When do the charges 5 and −6 bind the state (1,0,0)?

An electron in ℝ³ has H = −½Δ − 5/r_A + 6/r_B in atomic units, with A and B fixed R apart. In ξ = (r_A+r_B)/R and η = (r_B−r_A)/R, that state has axial angular momentum m = 0, one node in ξ and no node in η. We enclose the critical distance R* beyond which its energy E is negative.

Bounds are rounded outwards (lower ones down, upper ones up). Gaps and percentages come from the printed bounds, and the last table's shares are rounded down.

Far apart it is A's n = 2 parabolic state with n₁ = 1 and n₂ = 0, and E ≈ −25/8 + 6/R − 18/(5R²), whose first two terms cancel at R = 1.92. By scaling, a level once bound stays so as R grows. At zero energy, 2r_Ar_B·H splits into X = −∂(ξ²−1)∂ + Rξ and Y = −∂(1−η²)∂ − 11Rη. The state is bound exactly when X's second eigenvalue α and Y's lowest β have α + β < 0.
Put κ² = 2R and x = κ(ξ−1). Expand in Laguerre functions, f = e^(−x/2) Σ cₖLₖ(x). X is the diagonal κ(2k+1) + κ²/2 + ¼, plus D†D with D = x d/dx + ½. D†D is a sum of squares, Σ ¼[k·cₖ₋₁ − (k+1)cₖ₊₁]². On series Σ (2l+1)uₗPₗ(η) of Legendre polynomials, Y has the form Σ [(2l+1)(l²+l−11R)uₗ² + 11R(l+1)(uₗ−uₗ₊₁)²]. Dropping squares lowers every eigenvalue, setting coefficients to zero raises it, and the negative pivots of Gaussian elimination count a form's negative eigenvalues. Forms are shown rounded, but their pivots come from the exact ones.

Take κ = 1.35, so R = 0.91125, and drop the squares that reach k ≥ 6 or l ≥ 5. X − 6.1 leaves a tail ≥ 12.6 and
−3.589c₀² − 0.8888c₁² + 1.811c₂² + 4.511c₃² + 7.211c₄² + 9.911c₅² + 0.25c₁² + 0.25(c₀ − 2c₂)² + 0.25(2c₁ − 3c₃)² + 0.25(3c₂ − 4c₄)² + 0.25(4c₃ − 5c₅)²,
with the pivots −3.34 (c₀), 0.361 (c₁), 5.14 (c₂), 4.53 (c₃), 9.46 (c₄), 10.6 (c₅), so α ≥ 6.1. Y + 6.1 leaves a tail ≥ 26.0 and this matrix:
l | diagonal | to l+1 | pivot
0 | 6.1 | −10.02 | 6.10
1 | 24.3 | −20.05 | 7.83
2 | 60.5 | −30.07 | 9.16
3 | 126.7 | −40.10 | 28.0
4 | 184.8 | – | 127
With no negative pivot, β ≥ −6.1, so R* ≥ 0.91125.

Take κ = 1.4, so R = 0.98, and zero the coefficients with k ≥ 6 or l ≥ 5. X − 6.5 leaves the form
−3.87c₀² − 1.07c₁² + 1.73c₂² + 4.53c₃² + 7.33c₄² + 10.13c₅² + 0.25c₁² + 0.25(c₀ − 2c₂)² + 0.25(2c₁ − 3c₃)² + 0.25(3c₂ − 4c₄)² + 0.25(4c₃ − 5c₅)² + 0.25(5c₄)² + 0.25(6c₅)²,
with the pivots −3.62 (c₀), 0.180 (c₁), 5.05 (c₂), −1.72 (c₃), 15.8 (c₄), 39.9 (c₅), so α < 6.5. Y + 6.5 leaves this matrix:
l | diagonal | to l+1 | pivot
0 | 6.5 | −10.78 | 6.50
1 | 25.5 | −21.56 | 7.62
2 | 62.5 | −32.34 | 1.51
3 | 129.5 | −43.12 | −562
4 | 238.5 | – | 242
With one negative pivot, β < −6.5, so R* < 0.98.

With R tuned, longer cuts close in on R*:
Laguerre terms | Legendre terms | R* ≥ | R* < | gap/R* | time
3 | 2 | 0.48 | 1.40 | 98% | 4 ms
4 | 3 | 0.803 | 0.981 | 19% | 5 ms
4 | 4 | 0.910 | 0.949 | 4.1% | 5 ms
6 | 5 | 0.9393 | 0.9425 | 0.34% | 6 ms
9 | 6 | 0.94155 | 0.94191 | 0.038% | 10 ms
13 | 6 | 0.941799 | 0.941821 | 0.0023% | 10 ms
19 | 7 | 0.94181655 | 0.94181678 | 2.4×10⁻⁵% | 20 ms
The estimate 1.92 was 104% too large.

Past 0.942, separation at E < 0 encloses the energy:
R | E | share of −25/8, at least | large-R series
1 | [−0.0512, −0.0511] | 1.6% | −0.725
1.2 | [−0.246, −0.245] | 7.8% | −0.625
1.5 | [−0.537, −0.536] | 17% | −0.725
1.9 | [−0.873, −0.872] | 27% | −0.964
2.8 | [−1.42, −1.41] | 45% | −1.44
4.7 | [−2.01, −2.00] | 64% | −2.01